Certified correlations of a spin-(5/2, 1, ½, ½, ½) Heisenberg strip with five sites, three squares and one pendant spin per cell

Each cell n ∈ ℤ has spins aₙ, bₙ, cₙ, dₙ and fₙ of lengths 5/2, 1, ½, ½ and ½ (ħ = 1), and

H = Σₙ [aₙ·bₙ + aₙ·cₙ + aₙ·dₙ + cₙ·aₙ₊₁ + dₙ·aₙ₊₁ + cₙ·fₙ + dₙ·fₙ].

Bound the mean of O = aₙ·bₙ, averaged over n, in every ground state, and then other correlations.

Bounds, including those on probabilities, are rounded outwards (lower ones down, upper ones up). Widths and probabilities come from the printed bounds.

The spectrum of O runs from −3.5 to 2.5. A matrix-product state of bond dimension χ = 48 has energy at most U = −9.593 per cell. A ground state of H is a trial state for H + tΣₙO, so if that operator's energy is at least L(t), then t⟨O⟩ ≥ L(t) − U.

For t = −1, that operator is the sum of the translates of

K = a₁·c₁ + a₁·d₁ + c₁·a₂ + d₁·a₂ + c₁·f₁ + d₁·f₁.

The cluster also holds b₁, which this operator leaves free but the sectors count. The lowest sectors of K begin at −6.5 for total spin 7/2, −6.5 for 9/2 and −6.5 for 11/2. So ⟨O⟩ ≤ (−6.5 + 9.593)/(−1) ≤ −3.093.

Averaged over translations, any state's density matrix on the consecutive sites f₁, a₂, b₂, c₂, d₂, f₂, a₃, b₃ (written f₁…b₃) has equal marginals on its first and last three spins. Minimizing the energy over all such matrices, at round values of t picked with hindsight from the optimization below, gives:

t | L(t) | ⟨O⟩
−2 | −8.913 | ≤ −0.340
−1 | −6.489 | ≤ −3.104
−0.5 | −8.063 | ≤ −3.060
5 | −27.093 | ≥ −3.500
10 | −44.568 | ≥ −3.498
20 | −79.553 | ≥ −3.498

With t optimized for each side, and shown rounded, the interval closes as follows. A longer cluster gave a lower L(0) and is left out. Each row rests on separate certificates, which are not printed. At infinite t, H drops out, which leaves a bound on O alone, such as an end of its spectrum. Widths are fractions of the operator's spectral range.

best cluster tried of each length, by L(0) | L(0) | best t (lower, upper) | ⟨O⟩ | width | time
a₁…a₂ | −9.836 | ∞, −0.934 | −3.5 to −3.097 | 6.7% | 0.9 s
a₁…b₂ | −9.766 | 21, −0.879 | −3.5 to −3.101 | 6.7% | 0.5 s
f₁…b₃ | −9.739 | 11, −0.816 | −3.498 to −3.123 | 6.3% | 4 s

Without any U, f₁…b₃ allows −3.5 to 2.5; with U = −7.99999 (χ = 1), −3.5 to −1.511; with U = −9.103 (χ = 2), −3.5 to −2.614; with U = −9.555 (χ = 4), −3.5 to −3.078.

The same method bounds other means. The last two columns, from the density matrix that gives L(0) and from the trial state, are uncertified.

operator | spectral range | proved on f₁…b₃ | width | at L(0) | trial state
aₙ·bₙ | 6 | −3.498 to −3.123 | 6.3% | −3.393 | −3.378
aₙ·cₙ | 3 | −1.659 to −1.093 | 19% | −1.434 | −1.401
cₙ·fₙ | 1 | −0.461 to −0.116 | 35% | −0.281 | −0.306
(aₙ·bₙ)² | 11.25 | 10.622 to 12.239 | 14% | 11.776 | 11.708
bₙ·cₙ | 1.5 | 0.345 to 0.5 | 10% | 0.465 | 0.454
cₙ·dₙ | 1 | 0.223 to 0.25 | 2.7% | 0.250 | 0.250
fₙ·aₙ₊₁ | 3 | 0.638 to 1.25 | 20% | 1.122 | 1.137
fₙ·bₙ₊₁ | 1.5 | −0.705 to −0.103 | 40% | −0.421 | −0.438
fₙ·cₙ₊₁ | 1 | −0.362 to −0.056 | 31% | −0.210 | −0.209

These averages over n have consequences. The spins aₙ and bₙ are entangled for at least some n, as −3.123 < −2.5, the limit for separable states. The spins aₙ and cₙ add up to 2 with mean probability 78.1 to 97.0%.